Necessary and sufficient conditions for the well e^(−r) − r²e^(−3r) to bind

In the continuum in three dimensions, H = −∇² − g v(r) (ħ = 1, mass ½), with v(r) = e^(−r) − r²e^(−3r). For angular momenta ℓ = 0, 1, 2, 4, 6, 7 and 12, bound the coupling at which the first bound state appears.

Bounds and their coefficients are rounded outwards (lower bounds down, sufficient couplings up). The table of lower bounds and the errors come from the printed numbers.

With t = ln r and λ = ℓ + ½, a sector binds exactly when some w(t), which stands for √r times the radial function, has ∫(w′² + λ²w²) dt < g∫q w² dt, where q = r²v. Hölder's inequality and the sharp Sobolev inequality on the line then require g^p I(p) ≥ C(2λ)^(2p−1), with I(p) = ∫q^p dt and C = p^p Γ(p)²/((p − 1)^(p−1) Γ(2p)) (Glaser–Martin–Grosse–Thirring). p = 1 is Bargmann's condition.

I(1) = ∫ [r e^(−r) − r³e^(−3r)] dr = 1 − 2/27 = 25/27 ≈ 0.925926, so g ≥ 54λ/25
I(5/4) = ∫ r^(3/2) (e^(−r) − r²e^(−3r))^(5/4) dr ≈ 0.689634, so g ≥ 3.4711λ^(6/5)
I(3/2) = ∫ r²(e^(−r) − r²e^(−3r))^(3/2) dr ≈ 0.525858, so g ≥ 3.9198λ^(4/3)
I(2) = ∫ [r³e^(−2r) − 2r⁵e^(−4r) + r⁷e^(−6r)] dr = 3/8 − 15/256 + 35/11664 = 59609/186624 ≈ 0.319407, so g ≥ 4.0862λ^(3/2)
I(3) = ∫ [r⁵e^(−3r) − 3r⁷e^(−5r) + 3r⁹e^(−7r) − r¹¹e^(−9r)] dr ≈ 0.129614, so g ≥ 3.8155λ^(5/3)
I(4) = ∫ [r⁷e^(−4r) − 4r⁹e^(−6r) + 6r¹¹e^(−8r) − 4r¹³e^(−10r) + r¹⁵e^(−12r)] dr ≈ 0.0561420, so g ≥ 3.5250λ^(7/4)
I(6) = ∫ [r¹¹e^(−6r) − 6r¹³e^(−8r) + 15r¹⁵e^(−10r) − 20r¹⁷e^(−12r) + 15r¹⁹e^(−14r) − 6r²¹e^(−16r) + r²³e^(−18r)] dr ≈ 0.0115575, so g ≥ 3.1377λ^(11/6)
p → ∞ is Hardy's bound. q peaks at r ≈ 2.15, where dq/dr = r³(3r − 4)e^(−3r) − r(r − 2)e^(−r) vanishes, and q ≤ 0.50468 gives g ≥ 1.9814λ².

The resulting lower bounds on g are:
ℓ | p = 1 | 5/4 | 3/2 | 2 | 3 | 4 | 6 | ∞
0 | 1.08 | 1.510 | 1.555 | 1.44 | 1.20 | 1.04 | 0.880 | 0.495
1 | 3.24 | 5.64 | 6.73 | 7.50 | 7.49 | 7.16 | 6.59 | 4.45
2 | 5.40 | 10.4 | 13.2 | 16.1 | 17.57 | 17.52 | 16.83 | 12.3
4 | 9.72 | 21.1 | 29.1 | 39.0 | 46.7 | 49.00 | 49.45 | 40.1
6 | 14.0 | 32.8 | 47.5 | 67.7 | 86.3 | 93.2 | 97.04 | 83.7
7 | 16.2 | 38.9 | 57.5 | 83.9 | 109 | 119.8 | 126.1 | 111
12 | 27.0 | 71.9 | 113 | 180 | 256 | 292 | 321 | 309

As v never rises, the s wave also needs √g ∫√v dr ≥ π/2 (Calogero–Cohn), and ∫√v dr ≈ 1.93427 gives g ≥ 0.65. Martin's s-wave condition is g² ∫v dr ∫r²v dr ≥ 1. Here ∫v dr = 1 − 2/27 = 25/27 ≈ 0.925926 and ∫r²v dr = 2 − 8/81 = 154/81 ≈ 1.90123, so g ≥ 0.75.

Any trial w gives a sufficient coupling, the left side's integral over the right's. Calogero's has a kink at r = R, and the Sobolev optimizers are smooth.
ℓ = 0: √min(r/R, R/r) with R = 1.9 gives 1/0.55028, or 1.82. √sech(ln(r/1.8)) gives (3π/8)/0.750212, or 1.5704.
ℓ = 1: min(r/R, R/r)^(3/2) with R = 2 gives 3/0.28528, or 10.52. sech(3 ln(r/1.9)/2) gives 4/0.517861, or 7.725.
ℓ = 2: min(r/R, R/r)^(5/2) with R = 2.1 gives 5/0.18750, or 26.7. sech²(5 ln(r/2)/4) gives 8/0.451262, or 17.729.
ℓ = 4: min(r/R, R/r)^(9/2) with R = 2.1 gives 9/0.10928, or 82.4. sech⁵(9 ln(r/2)/10) gives (1536/77)/0.400969, or 49.75.
ℓ = 6: min(r/R, R/r)^(13/2) with R = 2.1 gives 13/0.076627, or 169.7. sech⁵(13 ln(r/2.1)/10) gives (6656/231)/0.295078, or 97.65.
ℓ = 7: min(r/R, R/r)^(15/2) with R = 2.2 gives 15/0.066587, or 226. sech⁸(15 ln(r/2.1)/16) gives (98304/2431)/0.317354, or 127.43.
ℓ = 12: min(r/R, R/r)^(25/2) with R = 2.2 gives 25/0.040206, or 622. sech⁸(25 ln(r/2.1)/16) gives (163840/2431)/0.199627, or 337.7.

A validated node count gives the true thresholds, and relative errors are measured from the middle of its interval. The table has them for the better upper bound and for the best finite p above. Its last columns share out the latter's loss, unless that is negligible, between the two inequalities, in the true state (uncertified).
ℓ | between | upper bound's error | p | its error | Hölder's share | Sobolev's
0 | 1.56753 and 1.56754 | 0.18% | 3/2 | 0.80% | 84% | 16%
1 | 7.6476 and 7.6477 | 1.0% | 2 | 1.9% | 65% | 35%
2 | 17.6772 and 17.6773 | 0.29% | 3 | 0.61% | 68% | 32%
4 | 49.616 and 49.617 | 0.27% | 6 | 0.34% | 60% | 40%
6 | 97.405 and 97.406 | 0.25% | 6 | 0.38% | 60% | 40%
7 | 127.244 and 127.245 | 0.15% | 6 | 0.90% | 56% | 44%
12 | 335.88 and 335.89 | 0.54% | 6 | 4.4% | 54% | 46%